Six particles with anharmonic springs in one dimension: the lowest level of each permutation symmetry

Six particles of equal mass move in the one-dimensional continuum at zero total momentum, with H = Σpᵢ²/2m + Σv(rᵢⱼ) over 15 pairs and v(r) = r² + r⁴. Units are ħ = m = 1. Functions of their positions are sorted by Young diagrams, from the symmetric [6] to the antisymmetric [1,1,1,1,1,1]. Bound the bottom E of the spectrum for each diagram. Which orderings follow?

Bounds and ranges are rounded outwards (lower ends down, upper ends up). Gaps come from the printed numbers.

Pairs. At zero total momentum H is the sum over pairs of ap² + v with a = 2/6 (Hall–Post), so an even pair is above that operator's lowest even level, and an odd pair above its lowest odd one. These are at least 0.732 and 2.401. On average, even pairs outnumber odd ones by the diagram's content, Σ(column − row).
Stars. H is also half the sum, over each choice of a central particle, of the others moving independently around it in ap² + v with a = 1/5 (Lévy-Leblond). They must fill its levels as if each column of the diagram were one kind of fermion. Let Fₙ be the sum of the lowest n, and F′ₙ the same for particles that must vanish at the centre, which see each odd level twice. A column of length n then contributes [(6 − n)Fₙ + nF′ₙ₋₁]/2. The lowest states are at or above 0.546, 1.777, 3.233, 4.848, 6.593 and 8.449.
diagram | content | even, odd pairs | pairs: E ≥ | star sum | stars: E ≥
[6] | 15 | 15, 0 | 10.98 | 15 F₁ | 8.19
[5,1] | 9 | 12, 3 | 15.98 | 2 F₂ + F′₁ + 10 F₁ | 11.88
[4,2] | 5 | 10, 5 | 19.32 | 4 F₂ + 2 F′₁ + 5 F₁ | 15.57
[4,1,1] | 3 | 9, 6 | 20.99 | 1.5 F₃ + 1.5 F′₂ + 7.5 F₁ | 17.76
[3,3] | 3 | 9, 6 | 20.99 | 6 F₂ + 3 F′₁ | 19.26
[3,2,1] | 0 | 7.5, 7.5 | 23.49 | 1.5 F₃ + 1.5 F′₂ + 2 F₂ + F′₁ + 2.5 F₁ | 21.45
[3,1,1,1] | −3 | 6, 9 | 26.00 | F₄ + 2 F′₃ + 5 F₁ | 29.93
[2,2,2] | −3 | 6, 9 | 26.00 | 3 F₃ + 3 F′₂ | 27.33
[2,2,1,1] | −5 | 5, 10 | 27.67 | F₄ + 2 F′₃ + 2 F₂ + F′₁ | 33.63
[2,1,1,1,1] | −9 | 3, 12 | 31.00 | 0.5 F₅ + 2.5 F′₄ + 2.5 F₁ | 42.98
[1,1,1,1,1,1] | −15 | 0, 15 | 36.01 | 3 F′₅ | 65.09
Stars beat pairs for [3,1,1,1], [2,2,2], [2,2,1,1], [2,1,1,1,1] and [1,1,1,1,1,1].

Upper bounds come from one determinant for each column, a product that has exactly that symmetry because the columns fill nested sets of oscillator orbitals, the lowest being exp(−r²/2s). With Q quanta, their internal kinetic energy is (Q + 2.5)/2s, and their potential energy is a sum of Talmi integrals Iₖ, the means of v in the densities r²ᵏ exp(−r²/2s). As v is convex in r², any tangent α + λr² lies below it, and that solvable problem bounds E from the same side (envelope theory). The gap to the best lower bound is relative to the trial state's kinetic energy.
diagram | Q | ⟨V⟩ | s | E ≤ | envelope: E ≥ | gap
[6] | 0 | 15I₀ | 0.196 | 11.05 | 9.67 | 1.1%
[5,1] | 1 | 12I₀ + 3I₁ | 0.185 | 16.12 | 13.99 | 1.5%
[4,2] | 2 | (39/4)I₀ + (9/2)I₁ + (3/4)I₂ | 0.178 | 21.35 | 18.51 | 16%
[4,1,1] | 3 | (69/8)I₀ + (45/8)I₁ − (9/8)I₂ + (15/8)I₃ | 0.169 | 27.25 | 23.22 | 25%
[3,3] | 3 | (33/4)I₀ + (9/2)I₁ + (9/4)I₂ | 0.173 | 26.73 | 23.22 | 22%
[3,2,1] | 4 | (111/16)I₀ + (111/16)I₁ − (27/16)I₂ + (45/16)I₃ | 0.165 | 32.75 | 28.10 | 24%
[3,1,1,1] | 6 | (43/8)I₀ + (595/64)I₁ − (141/16)I₂ + (485/32)I₃ − (175/16)I₄ + (315/64)I₅ | 0.153 | 45.49 | 38.31 | 26%
[2,2,2] | 6 | (321/64)I₀ + (129/16)I₁ − (81/32)I₂ + (45/16)I₃ + (105/64)I₄ | 0.157 | 44.62 | 38.31 | 23%
[2,2,1,1] | 7 | (135/32)I₀ + (651/64)I₁ − 9I₂ + (465/32)I₃ − (315/32)I₄ + (315/64)I₅ | 0.151 | 51.36 | 43.63 | 25%
[2,1,1,1,1] | 10 | a sum up to I₇ | 0.141 | 71.90 | 60.32 | 26%
[1,1,1,1,1,1] | 15 | a sum up to I₉ | 0.13 | 107.58 | 90.30 | 26%

What follows. The bounds order 51 of the 55 pairs of diagrams, through chains of these steps: [6] is below [5,1]; [5,1] is below [4,2]; [4,2] is below [4,1,1] and [3,3]; [4,1,1] and [3,3] are below [3,2,1]; [3,2,1] is below [3,1,1,1], [2,2,2] and [2,2,1,1]; [3,1,1,1], [2,2,2] and [2,2,1,1] are below [2,1,1,1,1]; and more. The step from [6] to [5,1] costs between 4.93 and 5.14.